An acceptor in a spherical valence band

The Luttinger parameters are γ₁ = 1 and γ₂ = γ₃ = 0.4. With spin-3/2 matrices J, in effective atomic units, H = p² − 0.4(p·J)² − 1/r. Enclose E, the lowest level with total angular momentum F = 5/2 and odd parity, in the 3D continuum.

Bounds are rounded outwards (lower ones down, upper ones up), and each ε up to which W ≥ 0 is proved is rounded down. Gaps and percentages come from the printed numbers.

The bands' inverse masses are 0.2 and 1.8. The kinetic energy is ½p·Gp for a 12×12 matrix G, whose symmetric choice has eigenvalues −0.6 (×4), 1.4 (×6) and 3 (×2). The momenta commute, so 0.8iε_abc J_c can be added to G_ab for free, which makes them 0.2 (×10) and 5 (×2).

The kinetic energy is at least 0.1p², and the sector's lowest Coulomb level has n = 2, so E ≥ −1/(2·0.2·2²) ≥ −0.6250. From above, the trial function r e^(−λr) with nℓ = 2p has ⟨H⟩ = 0.58λ² − 0.5λ, and λ = 0.43 gives E ≤ −0.1077.

To prove E ≥ ε, show that H − ε has no negative eigenvalue. For a share t of the kinetic energy, write H − ε = [t(p² + λ²)/2 − 1/r] + W. The bracket is diagonal in the Sturmians, which are Coulomb functions with the common exponent λ and ⟨1/r⟩ = 1. Its entries are tλn − 1, with n = radial nodes + ℓ + 1, so only the first few are negative. W is a sum of squares ‖Xψ‖². Projecting each Xψ on a few Sturmians can only lower it, and leaves a finite matrix (Bazley–Fox).

Take t = 0.19, λ = 1.9 and ε = −0.343, so that W = ½p·(G − 0.19)p + 0.00005. Drop the last term, which is positive. Let c₁ to c₈ be ψ's coefficients on (nℓ) = 2p, 3p, 4p, 4f, 5p, 5f, 6p, 6f. The bracket is nonnegative on all others, and on these it gives
  −0.278c₁² + 0.083c₂² + 0.444c₃² + 0.444c₄² + 0.805c₅² + 0.805c₆² + 1.166c₇² + 1.166c₈².
Projected on n ≤ 5, the term in p·(G − t)p adds
  1.810(c₁ + 0.4547c₂ − 0.1146c₃ + 1.135c₄ − 0.2026c₅ + 0.5018c₆ − 0.1072c₇ + 0.2129c₈)²
  + 2.095(c₂ + 0.4434c₃ − 0.07820c₄ − 0.4455c₅ + 1.104c₆ − 0.2357c₇ + 0.4682c₈)²
  + 1.938(c₃ − 0.1763c₄ + 0.003880c₅ − 0.001026c₆ − 0.5316c₇ + 1.056c₈)²
  + 0.06090(c₄ + 0.2401c₆ − 0.05348c₈)²
  + 0.01770(c₅ − 0.2645c₆ + (2√7/7)c₇ − 0.5611c₈)²
  + 0.04819(c₆ + (√2/3)c₈)²
  + 0.004750(c₇)²
  + 0.03619(c₈)².
The sum has the diagonal 1.53, 2.55, 2.82, 2.91, 1.31, 3.87, 1.87, 3.92. Eliminating c₈ down to c₁ gives the pivots 3.92, 1.39, 3.41, 0.925, 2.68, 1.04, 0.540, 0.028. With no negative pivots, E ≥ −0.343.

Now every square is projected on n ≤ N + 1. The upper bound is Rayleigh–Ritz's on n ≤ N, with its own λ, and both are checked in interval arithmetic.
N | functions | λ | t | lower | upper | gap/binding | seconds, given λ
2 | 1 | 1.9 | 0.192 | −0.347 | −0.10 | 0.75 | 0.2
3 | 2 | 1.8 | 0.198 | −0.342 | −0.10 | 0.74 | 0.2
4 | 4 | 1.8 | 0.198 | −0.3303 | −0.3239 | 0.019 | 0.08
6 | 8 | 1.8 | 0.198 | −0.32899 | −0.32802 | 0.0030 | 0.08
8 | 12 | 1.8 | 0.198 | −0.32877 | −0.32853 | 7.3e-4 | 0.1
11 | 18 | 1.8 | 0.198 | −0.328680 | −0.328623 | 1.7e-4 | 0.09
15 | 26 | 1.8 | 0.198 | −0.3286548 | −0.3286441 | 3.3e-5 | 0.1
21 | 38 | 1.8 | 0.198 | −0.3286483 | −0.32864622 | 6.3e-6 | 0.1
29 | 54 | 1.8 | 0.198 | −0.32864684 | −0.32864641 | 1.3e-6 | 0.1
41 | 78 | 1.8 | 0.198 | −0.328646512 | −0.328646431 | 2.5e-7 | 0.2
The binding energy obeys 0.328646431 ≤ −E ≤ 0.328646512, and relative gaps use its lower end. The earlier lower bounds fall short of the best upper one by 90% (heaviest mass) and 4.4% (the worked projection).

At N = 15 and λ = 1.8, a small t leaves more Sturmians with tλn < 1, and a large t makes W ≥ 0 fail sooner:
t | 1/(tλ) | W ≥ 0 is proved up to ε = | lower
0.02 | 27.8 | −0.0324 | none found
0.05 | 11.1 | −0.0810 | −0.328718
0.1 | 5.56 | −0.1620 | −0.328686
0.19 | 2.92 | −0.3078 | −0.328657
0.198 | 2.81 | −0.3208 | −0.3286548

The best Ritz function's moments (uncertified), with the first trial's in brackets, are ⟨1/r⟩ ≈ 0.657 (0.215), ⟨r⟩ ≈ 2.00 (5.81) and ⟨p²⟩ ≈ 3.04 (0.185). The weights of ℓ = 1 and 3 are 0.5344 and 0.4656.

Other levels, bounded the same way:
sector | level | lower | upper | level − E ≥ | ≤
F = 3/2, even | 1 | −1.29016 | −1.29009 | −0.96152 | −0.96144
F = 3/2, odd | 1 | −0.57118 | −0.57116 | −0.24254 | −0.24251
F = 5/2, even | 1 | −0.24963 | −0.24961 | 0.07901 | 0.07904

Varying a factor on γ₂ and γ₃:
factor | binding at least | at most
0.3 | 0.12729 | 0.12731
0.6 | 0.15243 | 0.15245
0.9 | 0.24413 | 0.24414
1 | 0.32864 | 0.32865